Casimir bounds for spins 1 on a 13-site fragment of the face-centred cubic lattice

All 13 sites have spin s = 1. H = Σ J Sᵢ·Sⱼ over 26 bonds:
J = 1 on 1–3, 1–5, 1–6, 1–9, 2–4, 2–6, 2–7, 2–10, 3–5, 3–8, 3–9, 4–7, 4–10, 4–11, 5–8, 5–9, 6–9, 6–10, 6–13, 7–10, 7–11, 9–12, 9–13, 10–12, 10–13, 12–13
Bound E₀, the lowest of its 1,594,323 energies, by splitting H into solvable pieces.

Bounds are rounded outwards (lower ones down, upper ones up). Gaps, the slack and its shares come from the printed numbers.

If H is a sum of pieces, E₀ is at least the sum of their lowest eigenvalues. S(A) sums the spins on the sites A, so S(A)² = Σ s(s+1) + 2Σ Sᵢ·Sⱼ. Two such spins of sizes a and b, coupled to c (written a ⊗ b → c), have S(A)·S(B) = [c(c+1) − a(a+1) − b(b+1)]/2. Images are under the 8 symmetries generated by (4 7) and (1 2)(3 4)(5 7)(8 11)(9 10).

Minimizing each bond, E₀ ≥ −26×1×(1 + 1) = −52. That would need S₉·S(1,3,5,6,12,13) = −6×2 = −12, below its minimum −7.

A star is a site with some of its neighbours. A linear program shares the couplings among stars:
  0.5 S₉·S(1,3,5,6,12,13) ≥ −0.5×1×(6 + 1) = −3.5; likewise S₁₀·S(2,4,6,7,12,13)
  0.5 S₆·S(1,2,9,10,13) ≥ −0.5×1×(5 + 1) = −3
  0.5 S₁·S(3,5,6,9) ≥ −0.5×1×(4 + 1) = −2.5; likewise S₂·S(4,6,7,10)
  0.5 S₃·S(1,5,8,9) ≥ −0.5×1×(4 + 1) = −2.5; likewise S₄·S(2,7,10,11), S₅·S(1,3,8,9) and S₇·S(2,4,10,11)
  0.5 S₁₃·S(6,9,10,12) ≥ −0.5×1×(4 + 1) = −2.5
  0.5 S₁₂·S(9,10,13) ≥ −0.5×1×(3 + 1) = −2
  0.5 S₈·S(3,5) ≥ −0.5×1×(2 + 1) = −1.5; likewise S₁₁·S(4,7)
Pairs in several pieces get their full J: 2×0.5 = 1 on 1–3, 1–6, 1–9, 3–5, 3–8, 3–9, 6–9, 6–13, 9–12, 9–13, 12–13 (and pairs equivalent by symmetry). So E₀ ≥ −2×3.5 − 3 − 2×2.5 − 4×2.5 − 2.5 − 2 − 2×1.5 = −32.5. No weights do better: ⟨Sᵢ·Sⱼ⟩ = −1.25 on 1–3, 3–5; −1 on 1–6, 3–9, 6–13, 9–12, 9–13; −1.5 on 1–9, 3–8, 6–9; −2 on 12–13 (and images) obeys all such inequalities at this energy. But it makes S(1,3,5,9)² = 8 + 2×(−3×1.25 − 1.5 − 2×1) = −6.5, below its minimum 0.

Adding triangles and tetrahedra:
  0.5 S(1,3,5,9)² ≥ 0; likewise S(2,4,7,10)²
  0.5 S₆·S(1,2,9) ≥ −0.5×1×(3 + 1) = −2; likewise S₆·S(1,2,10)
  0.25 S(6,9,13)² ≥ 0; likewise S(6,10,13)²
  S₈·S(3,5) ≥ −1×(2 + 1) = −3; likewise S₁₁·S(4,7)
  0.25 S(9,12,13)² ≥ 0; likewise S(10,12,13)²
  0.5 S₁₂·S(9,10) ≥ −0.5×1×(2 + 1) = −1.5
Pairs in several pieces get their full J: 2×0.5 = 1 on 1–6, 6–9, 6–13, 9–12, 9–13, 12–13 (and pairs equivalent by symmetry). Subtract the squares' s(s+1) terms, 7×2 = 14. So E₀ ≥ −2×2 − 2×3 − 1.5 − 14 = −25.5. Bicliques such as S(1,9)·S(3,5,6) gain nothing.

Any state's mean energy bounds E₀ from above. A collinear state with 3…7, 12 down frustrates 1–9, 2–10, 3–5, 4–7, 9–13, 10–13 and gives −20×1 + 6×1 = −14. In a coupled state Sᵢ acts as gᵢS(A) (projection theorem), with g = 1 at first. Joining A to B adds the energy K times the product S(A)·S(B), where K = Σ J gᵢgⱼ over the bonds between them:
  Align S(1,8,9) to 3: g = 1/3, inner bonds 1×1 = 1.
  Align S(2,10,11) to 3: g = 1/3, inner bonds 1×1 = 1.
  Align S(3,5) to 2: g = 1/2, inner bonds 1×1 = 1.
  Align S(4,7) to 2: g = 1/2, inner bonds 1×1 = 1.
  Align S(6,12) to 2: g = 1/2.
  S(6,12) with S₁₃, 2 ⊗ 1 → 2: product (6 − 6 − 2)/2 = −1, K = 2×1×(1/2) = 1, energy −1; g scales by (6 − 1)/6 = 5/6 and 1/6.
  S(2,10,11) with S(4,7), 3 ⊗ 2 → 1: product (2 − 12 − 6)/2 = −8, K = 6×1×(1/3)×(1/2) = 1, energy −8; g scales by (12 − 8)/2 = 2 and −1.
  S(1,8,9) with S(3,5), 3 ⊗ 2 → 1: product (2 − 12 − 6)/2 = −8, K = 6×1×(1/3)×(1/2) = 1, energy −8; g scales by (12 − 8)/2 = 2 and −1.
  S(1,3,5,8,9) with S(2,4,7,10,11), 1 ⊗ 1 → 2: product (6 − 2 − 2)/2 = 1, K = 0, energy 0; g scales by 1/2 and 1/2.
  S(1…5,7…11) with S(6,12,13), 2 ⊗ 2 → 0: product (0 − 6 − 6)/2 = −6, K = 6×1×(1/3)×(5/12) + 2×1×(1/6)×(1/3) = 17/18, energy −17/3.
So E₀ ≤ 4×1 − 1 − 2×8 − 17/3 = −56/3, with S = 0.

method | certified E₀ | relative gap to −19.903
26 bonds | ≥ −52.000 | 161%
+ 223 stars | ≥ −32.500 | 63%
+ 18 triangles and tetrahedra | ≥ −25.500 | 28%
+ 27 bicliques | ≥ −25.500 | 28%
+ mixtures of S(A)², S(B)², S(A)·S(B) on pairs, ≤ 6 connected sites, stars or bicliques (0.3 s) | ≥ −21.324 | 7.1%
SDP, ⟨O†O⟩ ≥ 0 for O linear in the spins (32 moments, <0.1 s) | ≥ −28.993 | 46%
SDP, O quadratic (941 moments, 0.9 s) | ≥ −20.124 | 1.1%
collinear | ≤ −14.000 | 30%
coupled | ≤ −18.666 | 6.2%
matrix-product state (71 multiplets kept, S = 0, 2 s) | ≤ −19.903 | 0

Uncertified ⟨Sᵢ·Sⱼ⟩, averaged over images, in the matrix-product state (coupled state in brackets): −1.319 (−1.333) on 1–3, −1.167 (−0.833) on 1–6, 0.832 (1.000) on 1–9, 1.000 (1.000) on 3–5, −1.422 (−1.333) on 3–8, −1.073 (−1.333) on 3–9, −0.946 (−0.833) on 6–9, −0.349 (−0.500) on 6–13, −0.981 (−0.833) on 9–12, −0.516 (−0.333) on 9–13, −0.747 (−0.500) on 12–13. The last split's slack, −19.903 + 25.5 = 5.597, divides among its pieces by how far their means in that state (from unrounded correlations) exceed their minima:
piece | mean | minimum | share with images
0.5 S(1,3,5,9)² | 1.05 | 0 | 38%
0.25 S(6,9,13)² | 0.59 | 0 | 21%
0.25 S(9,12,13)² | 0.38 | 0 | 14%
0.5 S₆·S(1,2,9) | −1.64 | −2 | 13%
0.5 S₁₂·S(9,10) | −0.98 | −1.5 | 9%
S₈·S(3,5) | −2.84 | −3 | 6%
Rounding makes the shares total 101%.